Exactly solvable pieces for the SU(3) Heisenberg model on an eight-coordinated trigonal net, J = (1, 2/3)

SU(3) spins, each with three colours, sit on an infinite eight-coordinated trigonal net. Its 3D cell has three sites (A1 to A3), and A2(0,−1,1) is A2 shifted by (0,−1,1) cells. Each cell's twelve bonds form two symmetry classes:
class 1, J₁ = 1: A1–A2, A1–A2(0,−1,1), A1–A3, A1–A3(1,−1,0), A2–A3, A2–A3(1,0,−1) (making sheets)
class 2, J₂ = 2/3: A1–A1(1,0,0), A1–A1(0,0,1), A2–A2(1,0,0), A2–A2(0,1,0), A3–A3(0,1,0), A3–A3(0,0,1) (making sheets)
H = Σ J Pᵢⱼ counts each bond once, and Pᵢⱼ swaps two sites' colours. Bound the ground-state energy per site, e.

Decimal bounds are rounded outwards (lower ones down, upper ones up). Gaps and percentages come from the printed numbers.

Let pₖ be the mean of ⟨P⟩ over class k. The classes have 2 and 2 bonds per site, so e = 2p₁ + (4/3)p₂. An operator inequality on a small piece, averaged over its symmetry copies, constrains p₁ and p₂ in any state. Minimizing e under such constraints gives a lower bound. A piece's sites are numbered as listed. The sum C of all swaps within a set equals Σ (column − row) over the boxes of its Young diagram, which has at most three rows, and subsets' diagrams combine by the Littlewood–Richardson rule. Diagrams are given by row lengths, in the order of the C terms.

Single bonds allow −1 ≤ p₁, p₂ ≤ 1, so e ≥ −10/3, with the optimum p = (−1, −1).

Stars.
(a) On the four-arm star {A1, A2, A3, A2(0,−1,1), A3(1,−1,0)}, P₁₂+P₁₃+P₁₄+P₁₅ = C(1…5) − C(2…5) has minimum −2, at [2,2,1] [2,2] (C = −2, 0) and [3,1,1] [3,1] (C = 0, 2), and next −1, at [4,1] [4] (C = 5, 6). Its four bonds of class 1 give 4p₁ ≥ −2, which the last optimum's −4 violates.
(b) On the eight-arm star {A1, A2, A3, A1(1,0,0), A1(−1,0,0), A1(0,0,1), A1(0,0,−1), A2(0,−1,1), A3(1,−1,0)}, P₁₂+P₁₃+P₁₄+P₁₅+P₁₆+P₁₇+P₁₈+P₁₉ = C(1…9) − C(2…9) has minimum −2, at [4,4,1] [4,4] (C = 6, 8), [5,3,1] [5,3] (C = 8, 10), [6,2,1] [6,2] (C = 12, 14) and others, and next −1. Its bonds 1–2, 1–3, 1–8, 1–9 (class 1) and 1–4, 1–5, 1–6, 1–7 (class 2) give 4p₁ + 4p₂ ≥ −2, which the last optimum's −8 violates.
By (a) and (b), e = (1/6)(4p₁) + (1/3)(4p₁ + 4p₂) ≥ −1/3 − 2/3 = −1, now at p = (−1/2, 0).

Simplices gain nothing, as p = (−1/2, 0) still satisfies the one inequality kept for these pieces: 3p₁ ≥ −3, from equal weights on the triangle {A1, A2, A3}.

Complete multipartite pieces.
(c) On the square {A1, A2(1,0,0), A2, A1(1,0,0)} (opposite corners first), P₁₃+P₁₄+P₂₃+P₂₄ = C(1…4) − C(3,4) − C(1,2) has minimum −2, at [2,1,1] [2] [1,1] (C = −2, 1, −1) and [2,2] [2] [2] (C = 0, 1, 1), up to swapping like groups of sites, and next 0, for example at [2,1,1] [1,1] [1,1] (C = −2, −1, −1). Its bonds 1–3, 2–4 (class 1) and 1–4, 2–3 (class 2) give 2p₁ + 2p₂ ≥ −2, which the last optimum's −1 satisfies.
They gain nothing, as p = (−1/2, 0) still satisfies both inequalities kept for these pieces. The other is 4p₂ ≥ −2, from equal weights on the square {A1, A1(1,0,1), A1(1,0,0), A1(0,0,1)} (opposite corners first).

Pieces with weighted inner bonds gain nothing, as p = (−1/2, 0) still satisfies all 5 inequalities kept for these pieces, which aren't listed here.

Trial states give upper bounds.
A group of n sites, antisymmetrized in n colours, has P = −1 inside. Between groups of n and m sites with s colours in common, ⟨P⟩ = s/(nm).
Colour {A1, A2(0,−1,1)} with 1,2, {A3} with 3, {A1(0,0,1)} with 3 and {A2(0,0,1), A3(1,0,0)} with 1,2, and repeat by (1,−1,0), (0,1,1) and (0,1,−1). Then p₁ = (2 × (−1) + 8 × 0 + 2 × 1/2)/12 = −1/12 and p₂ = (8 × 0 + 4 × 1/2)/12 = 1/6, so e ≤ 1/18 < 0.0556.
Colour {A1, A2, A3} with 1,2,3, and repeat in every cell. Then p₁ = (3 × (−1) + 3 × 1/3)/6 = −1/3 and p₂ = 1/3, so e ≤ −2/9 < −0.2222.
Random colours have e = 10/9, and the second state gains 4/3 on that.

Each row keeps the pieces above it, except in the last column. Gaps run from the exact fractions above to the −2/9 of the second state, relative to that gain.
pieces added | inequalities kept for these pieces (the strongest for each left side) | e ≥ | gap | e ≥ from these and single bonds
single bonds | 4 | −3.3334 | 233% | −3.3334
stars | 7 | −1.0000 | 58% | −1.0000
simplices | 1 | −1.0000 | 58% | −3.3334
complete multipartite pieces | 2 | −1.0000 | 58% | −2.0000
pieces with weighted inner bonds | 5 | −1.0000 | 58% | −3.3334
The last column also rests on:
  for complete multipartite pieces, e = (2/3)p₁ + (2/3)(2p₁ + 2p₂) ≥ −2/3 − 4/3 = −2
Of the inequalities kept in all rows together, ten aren't printed above, as no bound in the table needs them.

So −1.0000 ≤ e ≤ −0.2222. The second state leaves slack 2/3 in (a) and 2 in (b). Multiplied by 1/6 and 1/3, that is 14% and 86% of the gap of 7/9. With e ≤ −2/9, single bonds and the lettered inequalities force −0.500 ≤ p₁ ≤ 0.556; p₂ ≤ 0.584.

With unweighted pieces alone, the bound depends on the number of colours as follows:
colours | inequalities that decide | e ≥
2 | 4p₁ + 4p₂ ≥ −1 (eight-arm star); 3p₁ ≥ 0 (triangle) | −1/3
3 | 4p₁ ≥ −2 (four-arm star); 4p₁ + 4p₂ ≥ −2 (eight-arm star) | −1
4 | 4p₁ ≥ −3 (four-arm star); 4p₁ + 4p₂ ≥ −3 (eight-arm star) | −3/2
5 | p₁ ≥ −1 (bond); 4p₁ + 4p₂ ≥ −4 (eight-arm star) | −2
6 | p₁ ≥ −1 (bond); 4p₁ + 4p₂ ≥ −5 (eight-arm star) | −7/3
8 | p₁ ≥ −1 (bond); 4p₁ + 4p₂ ≥ −7 (eight-arm star) | −3